Moment hierarchy for a compass-type model on the rhombohedral lattice, K = (1, 1)

Spins 1/2 with Pauli matrices σ = (X, Y, Z) sit on the infinite rhombohedral lattice (triangular layers in ABC stacking). Its 3D cell has two sites (A1, A2), and A1(1,0,0) is A1 shifted by (1,0,0) cells. Each cell's twelve bonds form two symmetry classes:
class 1, K₁ = 1: x-bonds A1–A1(1,0,0), A1–A1(0,1,0), A1–A1(1,−1,0), A2–A2(1,0,0), A2–A2(0,1,0), A2–A2(1,−1,0) (in a layer, making sheets)
class 2, K₂ = 1: y-bonds A1–A2(0,0,−1), A1–A2(−1,0,−1), A1–A2(−1,1,−1); z-bonds A1–A2, A1–A2(0,1,0), A1–A2(−1,1,0) (between layers, making a connected net)
H = Σ K σᵞᵢσᵞⱼ counts each bond once. Here γ is the bond's own axis. Bound the ground-state energy per site, e.

Bounds and proved ranges are rounded outwards (lower ends down, upper ends up). Gaps and percentages come from the printed numbers.

Let k₁, k₂ be the means of ⟨σᵞσᵞ⟩ over each class. Then e = 3k₁ + 3k₂. A symmetry that permutes the bonds' axes permutes X, Y and Z with them, by a rotation that includes time reversal if the permutation is odd. Squares give a first bound. Products are symmetrized, so that anticommuting strings cancel, and a string outside H is bounded by ±1.
Call A1 site 0 and A1(1,0,0), A1(−1,0,0), A1(0,1,0), A1(0,−1,0), A1(1,−1,0), A1(−1,1,0), A2(0,0,−1), A2(−1,0,−1), A2(−1,1,−1), A2, A2(0,1,0), A2(−1,1,0) sites 1 to 12, with T₁ = X₀X₁+X₀X₂+X₀X₃+X₀X₄+X₀X₅+X₀X₆ and T₂ = Y₀Y₇+Y₀Y₈+Y₀Y₉+Z₀Z₁₀+Z₀Z₁₁+Z₀Z₁₂. For V = 5.64 + 0.87 T₁ + T₂,
  0 ≤ V² = 31.8096 + 9.8136 T₁ + 11.28 T₂ + 0.7569 T₁² + 1.74 T₁T₂ + T₂².
On average T₁ = 6k₁, T₂ = 6k₂, T₁² ≤ 24 + 12k₁, T₁T₂ = 0 and T₂² ≤ 18, so 67.9644 k₁ + 67.68 k₂ ≥ −67.9752.
Multiplying by 0.04414 gives e ≥ −3.00043 + R, with the remainder R = 0.00006 k₁ + 0.01261 k₂ (rounded away from zero). Since k₁ ≥ −1 and k₂ ≥ −1, R ≥ −0.01267. So e ≥ −3.0131.

Any state bounds e from above. These repeat a unit along the given cell vectors, perhaps with commuting or disjoint gates on top, so that interval arithmetic can evaluate them on the infinite lattice.
optimized unit | repeated by | e ≤
two unentangled spins | (1,0,0) (0,1,0) (0,0,1) | −1.5 + 10⁻⁶
two spins with 12 commuting gates exp(−iθSᶻSᶻ), one a bond, in local axes | (1,0,0) (0,1,0) (0,0,1) | −1.8282
one 16-site cluster | (2,−1,1) (1,2,0) (1,−1,−1) | −1.7444
one 16-site cluster joined by four 4-site gates | (2,−1,1) (1,2,0) (1,−1,−1) | −1.7878

The matrix ⟨P†Q⟩ over any list of operators is positive semidefinite in every state. A ground state averaged over symmetries keeps its energy, so entries can be equated under translations and 24 point operations, and many vanish or coincide by spin symmetries and time reversal. Optimizing over the remaining entries, or moments, is a semidefinite program, whose dual certificate is verified in interval arithmetic. The list is centred on A1, with 1 included, and reach is the sum of an operator's sites' distances from the centre, in bonds. For example, with A1, A1(1,0,0), A2(0,0,−1), A2 as sites 0 to 3, the matrix's real part includes
P \ Q | X₀ | X₁ | iY₀Z₃ | iZ₀Y₂
X₀ | 1 | k₁ | −k₂ | k₂
X₁ | k₁ | 1 | 0 | 0
iY₀Z₃ | −k₂ | 0 | 1 | 0
iZ₀Y₂ | k₂ | 0 | 0 | 1

rung | operators added (how many) | moments | e ≥ | relative gap to −1.8282 | uncertified k₁, k₂ | seconds
1 | X, Y, Z to reach 1 (39); H's own bond strings to reach 1 (12) | 9 | −2.7334 | 50% | −0.32, −0.59 | <0.1
2 | X, Y, Z to reach 3 (441); H's own bond strings to reach 2 (36) | 89 | −2.6546 | 45% | −0.28, −0.61 | 0.2
3 | other Pauli strings on bonds to reach 2 (288) | 299 | −2.0128 | 10% | −0.21, −0.46 | 0.3
4 | products of spins two steps apart to reach 2 (756) | 1264 | −1.9884 | 8.8% | −0.20, −0.46 | 3
5 | H's own bond strings to reach 3 (120); other Pauli strings on bonds to reach 4 (1728) | 5019 | −1.9751 | 8.0% | −0.19, −0.47 | 48
Three-spin products live on connected triples.

Starting from rung 4's −1.9884, each group of operators is either dropped or extended by one shell, and the extensions' gains were used to choose rung 5:
operators | e ≥ if dropped | next reach (how many) | moments | e ≥ if extended
X, Y, Z | −2.0269 | not run | – | –
H's own bond strings | −1.9884 | 3 (120) | 1699 | −1.9883
other Pauli strings on bonds | −2.0979 | 3 (960) | 2633 | −1.9759
products of spins two steps apart | −2.0128 | not run | – | –
three-spin products | absent | 2 (1782) | 3077 | −1.9871
Dropping other Pauli strings on bonds costs most, 0.1095 or 68% of that rung's gap. Of the extensions that were run, that of other Pauli strings on bonds gains most, 0.0125 or 7.8% of that rung's gap.

Rung 5 raises the −3.0131 worked out above to −1.9751, with a separate certificate that isn't printed. So −1.9751 ≤ e ≤ −1.8282, which is 0.3282 to 0.4751 below the unentangled state's −1.5. Diagonalizing 14 sites with periods (2,0,1) (1,−2,−1) (0,1,−1) gives an uncertified −1.8919. Minimizing and maximizing a mean under rung 4 and e ≤ −1.8282 bounds it too.
symmetry-averaged mean | rung 5, uncertified | best trial state | proved range
k₁ | −0.188 | −0.104 | −0.334 to −0.053
k₂ | −0.471 | −0.505 | −0.556 to −0.276

At other values of K₂, rung 4 and a state with commuting gates, its repeating unit and angles chosen afresh for each row, give these bounds, beside the rung's uncertified means:
K₂ | e ≥ | e ≤ | relative gap | k₁ | k₂
0.25 | −1.2264 | −1.0760 | 14% | −0.33 | −0.31
0.5 | −1.4594 | −1.2154 | 20% | −0.33 | −0.31
0.75 | −1.6985 | −1.4554 | 17% | −0.32 | −0.32
1.25 | −2.3563 | −2.2114 | 6.6% | −0.15 | −0.51
1.5 | −2.7445 | −2.6009 | 5.5% | −0.13 | −0.53
2 | −3.5450 | −3.3908 | 4.5% | −0.10 | −0.54